Searching for the best lower bound from a fixed number of operators: one C=Se bond and two lone pairs of selenoformaldehyde with its C–Se bond stretched to 2.05 Å

Selenoformaldehyde (CH₂Se, SMILES C=[Se]), with its C–Se bond stretched from 1.74 to 2.05 Å. It lies in the yz plane. We keep 8 electrons in 6 localized RHF/def2-SVP orbitals, and freeze the other 34. Filled in the mean field: 1 = σ(C–Se), 2 = s(Se), 3 = πx(C–Se), 4 = py(Se). Empty: 5 = πx*(C–Se), 6 = σ*(C–Se).

Let a_p and b_p remove an up and a down electron from orbital p, and E_pq = a_p†a_q + b_p†b_q. Then H = Σ h_pq E_pq + ½ Σ (pq|rs) (E_pq E_rs − δ_qr E_ps) is defined by these rounded integrals, with h_pq = h_qp and (pq|rs) = (qp|rs) = (rs|pq). Any others are set to zero. That can drop small repulsion integrals, apart from their mean field, which we add to h. With that and the rounding, this H is only a model of the active space. Energies are in millihartree.
h11 = −3168, h22 = −3274, h33 = −2689, h44 = −2788, h55 = −2432, h66 = −2637, h12 = −220, h16 = 158, h26 = 159, h35 = 192
(11|11) = 568, (11|22) = 318, (11|33) = 370, (11|44) = 326, (11|55) = 421, (11|66) = 470, (22|22) = 499, (22|33) = 353, (22|44) = 425, (22|55) = 283, (22|66) = 367, (33|33) = 352, (33|44) = 328, (33|55) = 343, (33|66) = 354, (44|44) = 422, (44|55) = 274, (44|66) = 344, (55|55) = 451, (55|66) = 384, (66|66) = 442
(12|12) = 20, (13|13) = 33, (14|14) = 15, (15|15) = 25, (16|16) = 122, (23|23) = 56, (24|24) = 90, (25|25) = 31, (26|26) = 56, (34|34) = 17, (35|35) = 108, (36|36) = 19, (45|45) = 8, (46|46) = 19, (56|56) = 24
(11|12) = 34, (11|16) = 81, (11|26) = −68, (11|35) = 58, (22|12) = −6, (22|16) = −80, (22|26) = 25, (22|35) = −97, (33|12) = 18, (33|16) = −5, (33|26) = −30, (33|35) = −17, (44|12) = 14, (44|16) = −60, (44|26) = −13, (44|35) = −67, (55|12) = 8, (55|16) = 85, (55|26) = −37, (55|35) = 87, (66|12) = 17, (66|16) = 36, (66|26) = −35, (66|35) = 18
(12|16) = −10, (12|26) = −31, (12|35) = −2, (13|15) = 17, (13|23) = 15, (13|25) = −12, (13|36) = −6, (13|56) = 24, (14|24) = 13, (14|46) = −15, (15|25) = −4, (15|36) = 14, (15|56) = 17, (16|26) = −12, (16|35) = 88, (23|25) = −41, (23|36) = −13, (23|56) = 7, (24|46) = −14, (25|36) = 6, (25|56) = −7, (26|35) = −17, (34|45) = −11

E₀ is the lowest energy of this finite-basis H for 8 electrons with total spin 0. ⟨H⟩ is linear in the moments γ_pq = ⟨E_pq⟩ and Γ(pq|rs) = ⟨E_pq E_rs⟩ − δ_qr γ_ps, the spin-free one- and two-electron reduced density matrices (RDMs). As H is real, we can take the state to be real, with γ_pq = γ_qp and Γ(pq|rs) = Γ(rs|pq) = Γ(qp|sr). Minimizing ⟨H⟩ over all values of the moments that meet a chosen set of necessary conditions is a semidefinite program, and gives a lower bound (the variational 2-RDM method, or bootstrap).

Our operators are the excitations E_pq, the triplet excitations M_pq = √6 b_p†a_q, the singlet pairs S_pq = b_q a_p + b_p a_q, the triplet pairs T_pq = √6 a_q a_p, the hole pairs S† and T†, and c_p = √2 a_p and c†. The square roots only clear fractions. Averaging a state over all directions of its spin leaves γ and Γ unchanged, so we always do so, for trial states too. Then γ and Γ determine the averages of our operators' products. Normal ordering gives
⟨E_pq†E_rs⟩ = δ_pr γ_qs + Γ(qp|rs)
⟨M_pq†M_rs⟩ = 3δ_pr γ_qs − Γ(qp|rs) − 2Γ(qs|rp)
⟨T_pq†T_rs⟩ = Γ(pr|qs) − Γ(ps|qr)
For holes, add 2δ_pq w_rs + 2δ_rs w_pq − δ_ps w_rq − δ_rq w_ps to each Γ(pq|rs), where w = δ − γ.

The N-representability conditions that we impose are:
- Sum rules, two for the number of electrons and one for the total spin: Σ γ_pp = 8, Σ_r Γ(pq|rr) = 7γ_pq and Σ_r Γ(pr|rq) = −2γ_pq.
- Box bounds: 0 ≤ γ_pp ≤ 2, 0 ≤ Γ(pp|qq) ≤ 4, and any other γ is within ±1 and Γ within ±2.
- ⟨A†A⟩ ≥ 0 for each single operator A above.
- The square O†O has ⟨O†O⟩ ≥ 0 for every real combination O of the operators in a chosen basis, so that their moment matrix ⟨A†B⟩ is positive semidefinite. It has a block for each type of operator, and the constant 1 counts as type E. Complete blocks give the P (S, T), Q (S†, T†) and G (E, M) conditions.

This H is small enough to diagonalize, so we do that first. To make a trial state, we take the main kets of the exact lowest state, and optimize and round their amplitudes. This trial state, which we don't normalize, gives an upper bound. In its kets, pq creates the singlet pair a_p†b_q† + a_q†b_p†, and pp creates a_p†b_p†.
ψ = 100|11 22 33 44⟩ − 27|11 22 44 55⟩ + 15|11 22 35 44⟩ − 10|22 33 44 66⟩ − 6|16 22 35 44⟩ + 5|13 22 44 56⟩ − 5|16 22 33 44⟩ + 5|22 44 55 66⟩ − 3|11 33 44 66⟩ + 3|16 22 44 55⟩ − 2|11 22 33 66⟩ − 2|11 22 44 66⟩ + 2|11 26 35 44⟩ − 2|11 33 44 55⟩ − 2|12 33 44 66⟩ − 2|22 33 44 55⟩ − |12 33 44 55⟩ + |12 44 55 66⟩ − |22 35 44 66⟩
Its energy is U ≈ −14054.993, and its correlation energy, counted from its first ket, is 76. The orbitals hold 1.94, 2.00, 1.80, 2.00, 0.20 and 0.06 electrons. By the gap we mean U minus the lower bound, and by a gain or loss a rise or fall of the lower bound. We also solve with complete blocks beforehand, and use that bound and E₀ to judge our progress and decide when to stop.

We start with these operators in the basis:
Complete blocks: S, T
The bound is then −15751.

We may add 7 operators, and want the smallest gap. We first choose them greedily. At each step we look for single operators or small groups that would rule out the current minimizer, and shortlist them, mainly by cheap estimates that use ψ. We try each candidate by solving again, and keep the one that raises the bound most per operator. Those that we show or work through are picked afterwards: the winner, and a sample that favours large gains and violations. Choices are made before rounding, and ties or very near ties are broken arbitrarily. Gains, losses and computed bounds follow from the rounded gaps, so a very small gain or loss shows as zero. Moments, matrix entries, weights and other diagnostics are each rounded from unrounded values, so they can disagree in the last digits, or show as zero when small. Numbers are computed in floating point unless they are called proved. Proved bounds are rounded outwards, and the windows between them come from the printed numbers. By the minimizer we mean the optimal moments, taken near their analytic centre if they aren't unique.

The dual solution is a certificate: it writes ⟨H⟩ as the bound plus nonnegative terms, such as weighted squares. A term's slack is its value in ψ, so the slacks add up to the gap and show where the bound, or ψ, falls short. In a tight certificate, an operator's square can therefore have a large weight only if the operator nearly annihilates ψ. A certificate's split into squares isn't unique, so squares that we quote in different places can come from different splits. If a square averages to −v at the minimizer, forcing it up to zero should raise the bound by about kv²/2, where k is its stiffness. A new operator often gains more than that, since it allows other squares too. One extra solve gives the stiffness of every square: 1/k = gᵀ(∇²Φ)⁻¹g, where g is the gradient of that average with respect to the independent moments, and Φ = −μ Σ log det is the interior-point solver's barrier, summed over the blocks and scalar inequalities, at the central path's point with μ = gap/200.

Step 1. The gap is 1696. We try 12 candidates, and show 8.
The off-diagonal moments that lower the minimizer's energy most, relative to ψ, are Γ(16|22) = 2 (−0.26 in ψ; coefficient −160 in ⟨H⟩, counting every term with this moment), Γ(22|35) = 2 (0.38 in ψ; coefficient −194 in ⟨H⟩) and Γ(11|35) = −2 (0.38 in ψ; coefficient 116 in ⟨H⟩).
add | lowest eigenvector of the enlarged matrix | eigenvalue −v | eigenvector's square in ψ | k | kv²/2 | gain
E11, E22, E35 | 0.7 E35 + 0.5 E11 − 0.5 E22 | −2.7 | 0.14 | 76 | 277 | 192
M11, M12 | 0.7 M11 − 0.7 M12 | −4.4 | 0.13 | 14 | 136 | 58
M11, M12, M16 | 0.7 M11 − 0.6 M12 − 0.5 M16 | −5.9 | 0.09 | 12 | 209 | 127
M23, M25 | 0.7 M23 + 0.7 M25 | −2.9 | 0.01 | 46 | 193 | 190
S11†, S16† | 0.7 S11† + 0.7 S16† | −1.9 | 0.03 | 87 | 157 | 124
S23†, S25† | 0.7 S23† − 0.7 S25† | −1.2 | <0.01 | 440 | 317 | 144
T13†, T15† | 0.7 T13† + 0.7 T15† | −3.3 | 0.08 | 48 | 261 | 166
T15†, T23† | 0.7 T15† + 0.7 T23† | −4.0 | 0.07 | 28 | 224 | 65
We keep M23 and M25. Since M23 puts an electron into the nearly full s(Se), it nearly annihilates ψ, and its square averages to only 0.011 there. The new certificate has M23 in the square of M23 + 0.98 M25, with weight 44, and its cross terms with M23 supply −173 of the coefficient −194 of Γ(22|35) in ⟨H⟩.

Step 2. The gap is 1506. We try 15 candidates, and show 9.
(a) The minimizer has Γ(12|35) = −1.68 (0.00 in ψ; coefficient −4 in ⟨H⟩) and Γ(11|55) = 1.90 (0.36 in ψ). For A = M15 and B = M23,
⟨A†A⟩ = 3γ55 − 2Γ(11|55) − Γ(15|51) = 0
⟨A†B⟩ = −2Γ(12|35) − Γ(15|32) = 2.87, ⟨B†B⟩ = 3γ33 − 2Γ(22|33) − Γ(23|32) = 0
So O = A − B has ⟨O†O⟩ = −5.7, against 0.09 in ψ.
Adding M15 would give the enlarged matrix the lowest eigenvalue −3.1, whose eigenvector's square has stiffness 8.6, which suggests a gain of 41. It gains 34.
(b) The minimizer has Γ(11|35) = −1.92 (0.38 in ψ; coefficient 116 in ⟨H⟩) and Γ(12|33) = 2 (0.02 in ψ; coefficient 36 in ⟨H⟩). For A = M15, B = M13 and C = M23,
⟨A†A⟩ = 3γ55 − 2Γ(11|55) − Γ(15|51) = 0
⟨A†B⟩ = 3γ35 − 2Γ(11|35) − Γ(13|51) = 2.70, ⟨B†B⟩ = 3γ33 − 2Γ(11|33) − Γ(13|31) = 0
⟨A†C⟩ = −2Γ(12|35) − Γ(15|32) = 2.87, ⟨B†C⟩ = −2Γ(12|33) − Γ(13|32) = −2, ⟨C†C⟩ = 3γ33 − 2Γ(22|33) − Γ(23|32) = 0
So O = A − 0.9B − 0.9C has ⟨O†O⟩ = −13, against 0.1 in ψ.
Adding M13 and M15 would give eigenvalue −5.7 and stiffness 14, so we expect 227. They gain 133, and separately they gain 38 and 34.
(c) The minimizer has Γ(12|53) = −1.82 (0.00 in ψ; coefficient −4 in ⟨H⟩) and Γ(13|52) = 1.63 (0.00 in ψ; coefficient −24 in ⟨H⟩). For A = T15† and B = T23†,
⟨A†A⟩ = 6 − 3γ11 − 3γ55 + Γ(11|55) − Γ(15|51) = 0
⟨A†B⟩ = Γ(12|53) − Γ(13|52) = −3.45, ⟨B†B⟩ = 6 − 3γ22 − 3γ33 + Γ(22|33) − Γ(23|32) = 0
So O = A + B has ⟨O†O⟩ = −6.9, against 0.14 in ψ.
Adding T15† and T23† would give eigenvalue −3.4 and stiffness 30, so we expect 173. They gain 64.
Gains from other candidates: M13 → 38; M15 and M32 → 66; M51 → 22; M63 → 7; S11† and S12† → 92; S11†, S12† and S33† → 143.
We keep M13 and M15. Since M13 puts an electron into the nearly full σ(C–Se), it nearly annihilates ψ, and its square averages to only 0.087 there. The new certificate has M13 in the square of M13 − 0.92 M15 + 0.4 M23 − 0.28 M25, with weight 26, and its cross terms with M13 supply 97 of the coefficient 116 of Γ(11|35) in ⟨H⟩.

Step 3. The gap is 1373. We try 13 candidates, and show 9.
Slack in each block or other part of the certificate, leaving out any that rounds to zero: box bounds 175, single operators 14, M 3, S 781, T 400.
Terms with most slack, taking at most one from each block: the square of S22 + 0.84 S44 + 0.41 S26 − 0.37 S12 + … with weight 36 has 262; the square of T56 − 0.61 T15 − 0.51 T13 + 0.48 T36 + … with weight 72 has 123; 52(2 − Γ(11|26)) has 103.
(a) The minimizer has Γ(16|22) = 2 (−0.26 in ψ; coefficient −160 in ⟨H⟩). For A = E16, B = E22 and C = E11,
⟨A†A⟩ = γ66 + Γ(16|61) = 0.17
⟨A†B⟩ = Γ(16|22) = 2, ⟨B†B⟩ = γ22 + Γ(22|22) = 3.95
⟨A†C⟩ = γ16 + Γ(11|16) = −0.68, ⟨B†C⟩ = Γ(11|22) = 3.67, ⟨C†C⟩ = γ11 + Γ(11|11) = 3.64
So O = A − 0.8B + 0.6C has ⟨O†O⟩ = −3.5, against 0.39 in ψ.
Adding E11, E16 and E22 would give eigenvalue −1.8 and stiffness 140, so we expect 227. They gain 144.
(b) The minimizer has Γ(23|23) = −0.90 (0.01 in ψ; coefficient 56 in ⟨H⟩), γ22 = 1.97, γ33 = 1.50, Γ(22|33) = 2.94 and Γ(23|32) = −1.47. For O = M23 − 0.8 M32,
⟨O†O⟩ = [3γ33 − 2Γ(22|33) − Γ(23|32)] + 0.64[3γ22 − 2Γ(22|33) − Γ(23|32)] + 4.8Γ(23|23) = 0.09 + 0.96 − 4.32 = −3.27, against 0.45 in ψ.
Adding M32 would give eigenvalue −3.3 and stiffness 7.3, so we expect 40. It gains 32.
Gains from other candidates: M11 and M12 → 46; M11, M12 and M33 → 96; M51 → 27; M52 → 11; M65 → 22; S11†, S12† and S33† → 95; T12† and T26† → 91.
We keep E11, E16 and E22. To see why E11 and E22 go together, note that E11|11 22 33 44⟩ = E22|11 22 33 44⟩. So this ket of ψ is annihilated by E11 − E22. Its square averages to 0.087 in ψ, against 3.8 for E11 alone. The new certificate has E22 in the square of E16 + 0.84 E11 − 0.66 E22, with weight 49, and its cross terms with E22 supply −65 of the coefficient −160 of Γ(16|22) in ⟨H⟩.

With 7 operators added, the bound is −15284 and the gap is 1229.

Later choices can make earlier ones redundant, so we next try swaps. We take out each of the added operators in turn, try up to 20 likely others in its place, and list the best of them. For up to seven rounds we make the best swap, unless it gains very little. After the first round, a table may show only the best swap and a random sample of the others.

Swap 1. The gap is 1229.
take out | gap without it | put in | gap then
E11 | 1342 | 1 | 1275
E16 | 1373 | E61 | 1274
E22 | 1373 | E26 | 1287
M13 | 1350 | E35 | 1229
M15 | 1328 | E21 | 1234
M23 | 1413 | E35 | 1258
M25 | 1418 | E53 | 1269
These swaps would gain very little, if anything, so we stop.

A greedy search favours the blocks that it has already opened. So for each block that lacks more than 6 operators at the start, we also try filling it first, and using the others only once it stops gaining. In both stages we undo any last steps that gain little per operator. These are the operators picked, with the gap after each:
Block E first: E11, E22 and E35 → 1504; E16 → 1312; E21 → 1174; E26 → 1071; E53 → 984.
Block M first: M23 and M25 → 1506; M13 and M15 → 1373; M11, M12 and M33 → 1277.
Block S† first: S23† and S25† → 1552; S11† and S16† → 1439; S12† → 1383; S33† → 1327; S26† → 1274.
Block T† first: T13† and T15† → 1530; T56† → 1445; T36† → 1345; T23† → 1286; T12† and T16† → 1177.
We also try a beam search, with a tighter shortlist. It extends each basis by only its most promising candidates, and keeps the best four such bases of each size, counting those with equal gaps as one. It picks these, with the gap after each: T13† and T15† → 1530; T56† → 1445; T36† → 1345; T23† → 1286; M12 and M22 → 1159.

We can also work downwards, by completing blocks and then repeatedly dropping the new operators that the certificate needs least, until few enough are left:
blocks completed | new operators | gap with them all | left after pruning | gap
E | 37 | 28.18 | 1, E11, E16, E21, E35, E53, E55 | 1148
M | 36 | 492 | M12, M22, M23, M25, M26, M34, M54 | 1312
S† | 21 | 537 | S13†, S15†, S23†, S35†, S36†, S55†, S56† | 1490
T† | 15 | 981 | T13†, T15†, T23†, T24†, T36†, T46†, T56† | 1238
all | 121 | 4.78 | 1, E11, E16, E21, E35, E53, E55 | 1148

The best choice that we kept is E11, E16, E21, E22, E26, E35 and E53, with a gap of 984 against the greedy 1229. It has 3 operators in common with the greedy choice.

Completing every block, which gives all of P, Q and G, would leave a gap of 4.78. Adding the T1 and T2 conditions as well, ⟨O†O + OO†⟩ ≥ 0 for every cubic O, would leave 0.971.

The sum-of-squares certificate for the conditions that we chose, rounded to rational numbers and verified in exact arithmetic, proves E₀ ≥ −15039. These are some of its main squares:
weight | operator | slack
123 | E16 + 0.5 E11 − 0.44 E22 + 0.33 E53 + … | 11
96 | S35 + 0.66 S55 − 0.21 S22 + 0.2 S16 + … | 28
87 | S15 + 0.75 S56 + 0.41 S36 + 0.39 S13 + … | 35
54 | S66 + 0.6 S16 + 0.56 S11 + 0.26 S22 + … | 49
21 | S55 + 0.62 S22 + 0.47 S33 − 0.34 S26 + … | 36
20 | T45 + 0.88 T34 | 74
Note that S55|11 22 44 55⟩ = S33|11 22 33 44⟩. These kets have amplitudes −27 and 100 in ψ, so they cancel in S55 + 0.27 S33. Its square averages to 0.0077 in ψ, against 0.27 for S55 alone.

With the trial state, we have proved −15039 ≤ E₀ ≤ −14054, a window of 985, or 13 times ψ's correlation energy. Our earlier diagonalization gave E₀ ≈ −14056, so the lower bound is off by 983 and the upper by 2.